Two strictly correlated electrons in a nanocrystal of 14 cubes

In continuous space, the density ρ is constant on unit cubes, listed with their lowest corners: A (1,0,0) 0.05, B (2,0,0) 0.1, C (0,1,0) 0.1, D (1,1,0) 0.1, E (2,1,0) 0.1, F (0,2,0) 0.1, G (1,2,0) 0.15, H (2,2,0) 0.15, J (1,1,1) 0.1, K (1,2,1) 0.15, L (2,2,1) 0.2, M (2,3,1) 0.45, P (1,1,2) 0.1, Q (2,2,2) 0.15. Pairs at distance d repel with w = 1/d. V is the least mean repulsion of any plan, a joint distribution of the 2 positions with density ρ.

Bounds on V are rounded outwards (lower ones down, upper ones up). Gaps come from the printed numbers.

With ∫rρ = (3.95, 4.65, 2.4) and ∫r²ρ = 25.30, the mean d² of a pair is at most about 2(25.30 − 42.99/2) = 7.61, which would need a fixed centre of mass. As w is falling and convex in d², V ≥ 0.362.

A plan on cell centres becomes a continuous one, with the same distances, when all particles slide together across their cells. This one gives V ≤ 0.446:
probability | cells | d² | repulsion, rounded
0.05 | AM | 11 | 0.302
0.05 | BK | 6 | 0.408
0.05 | BM | 10 | 0.316
0.1 | CL | 6 | 0.408
0.1 | DM | 6 | 0.408
0.1 | EM | 5 | 0.447
0.1 | FL | 5 | 0.447
0.15 | GQ | 5 | 0.447
0.1 | HK | 2 | 0.707
0.05 | HP | 6 | 0.408
0.1 | JM | 5 | 0.447
0.05 | MP | 6 | 0.408

For a lower bound, take any plan and round each coordinate up or down at random, independently and without bias, to a mesh of spacing h. That adds a variance of h²/6 on average, so if w″ ≤ κ the repulsion rises by at most κh²/6 for each pair and axis, or κh²/2 in all. Lowering 1/d to (3c² − d²)/(2c³) for d < c makes κ = 2/c³. Whatever the plan, each cell's weight goes equally to its corners, giving node occupations m. So for any potential u on the nodes, the rounded plan costs at least the mesh bound, Σmu + min(repulsion − Σu), minimized over all their configurations. For h = 1 and c = 2.7, with an optimal u rounded:
y = 0, z = 0, x = 1, 2, 3: m = 0.00625, 0.01875, 0.0125; u = 0, 0.01, 0
y = 1, z = 0, x = 0, 1, 2, 3: m = 0.0125, 0.03125, 0.04375, 0.025; u = 0.019, 0.066, 0.086, 0.066
y = 2, z = 0, x = 0, 1, 2, 3: m = 0.025, 0.05625, 0.0625, 0.03125; u = 0.045, 0.111, 0.152, 0.113
y = 3, z = 0, x = 0, 1, 2, 3: m = 0.0125, 0.03125, 0.0375, 0.01875; u = 0.036, 0.102, 0.135, 0.096
y = 0, z = 1, x = 1, 2, 3: m = 0.00625, 0.01875, 0.0125; u = 0.023, 0.04, 0.023
y = 1, z = 1, x = 0, 1, 2, 3: m = 0.0125, 0.04375, 0.05625, 0.025; u = 0.029, 0.104, 0.125, 0.108
y = 2, z = 1, x = 0, 1, 2, 3: m = 0.025, 0.0875, 0.11875, 0.05625; u = 0.068, 0.181, 0.237, 0.183
y = 3, z = 1, x = 0, 1, 2, 3: m = 0.0125, 0.05, 0.1375, 0.1; u = 0.051, 0.163, 0.211, 0.166
y = 4, z = 1, x = 2, 3: m = 0.05625, 0.05625; u = 0.126, 0.091
y = 1, z = 2, x = 1, 2: m = 0.025, 0.025; u = 0.085, 0.108
y = 2, z = 2, x = 1, 2, 3: m = 0.04375, 0.0875, 0.04375; u = 0.155, 0.211, 0.149
y = 3, z = 2, x = 1, 2, 3: m = 0.01875, 0.11875, 0.1; u = 0.138, 0.185, 0.141
y = 4, z = 2, x = 2, 3: m = 0.05625, 0.05625; u = 0.109, 0.071
y = 1, z = 3, x = 1, 2: m = 0.0125, 0.0125; u = 0.04, 0.06
y = 2, z = 3, x = 1, 2, 3: m = 0.0125, 0.03125, 0.01875; u = 0.082, 0.099, 0.082
y = 3, z = 3, x = 2, 3: m = 0.01875, 0.01875; u = 0.082, 0.067
Rounded down, Σmu is 0.2722 and the minimum is 0.0811, with particles at (1, 2, 1) and (3, 3, 2).

Finer meshes, with upper bounds from sliding plans across cells of side h (the best of which stands for V in gap/V), give
h | nodes | c | mesh bound | κh²/2, rounded up | V ≥ | V ≤ | gap/V | time
1 | 49 | 2.7 | 0.353 | 0.051 | 0.302 | 0.446 | 36% | 0.02 s
1/2 | 229 | 2.5 | 0.379 | 0.016 | 0.363 | 0.408 | 11% | 0.1 s
1/3 | 625 | 2.4 | 0.3863 | 0.0081 | 0.3782 | 0.4005 | 5.6% | 0.6 s
1/4 | 1321 | 2.4 | 0.3881 | 0.0046 | 0.3835 | 0.3981 | 3.7% | 3 s

Averages over the finest plan (uncertified):
one electron in | its partner's position | distance
A, around (1.5, 0.5, 0.5) | (2.3, 3.0, 1.4) | 2.9
B, around (2.5, 0.5, 0.5) | (1.9, 3.0, 1.4) | 2.8
C, around (0.5, 1.5, 0.5) | (2.6, 2.9, 1.4) | 2.7
D, around (1.5, 1.5, 0.5) | (2.5, 3.4, 1.7) | 2.6
E, around (2.5, 1.5, 0.5) | (1.9, 3.3, 1.7) | 2.5
F, around (0.5, 2.5, 0.5) | (2.6, 2.4, 1.5) | 2.5
G, around (1.5, 2.5, 0.5) | (2.6, 2.5, 2.4) | 2.4
H, around (2.5, 2.5, 0.5) | (1.6, 2.1, 2.3) | 2.4
J, around (1.5, 1.5, 1.5) | (2.6, 3.6, 1.2) | 2.5
K, around (1.5, 2.5, 1.5) | (2.8, 2.0, 0.7) | 2.3
L, around (2.5, 2.5, 1.5) | (0.7, 1.9, 0.5) | 2.6
M, around (2.5, 3.5, 1.5) | (1.6, 1.4, 0.9) | 2.6
P, around (1.5, 1.5, 2.5) | (2.4, 2.8, 0.7) | 2.5
Q, around (2.5, 2.5, 2.5) | (1.7, 2.4, 0.4) | 2.4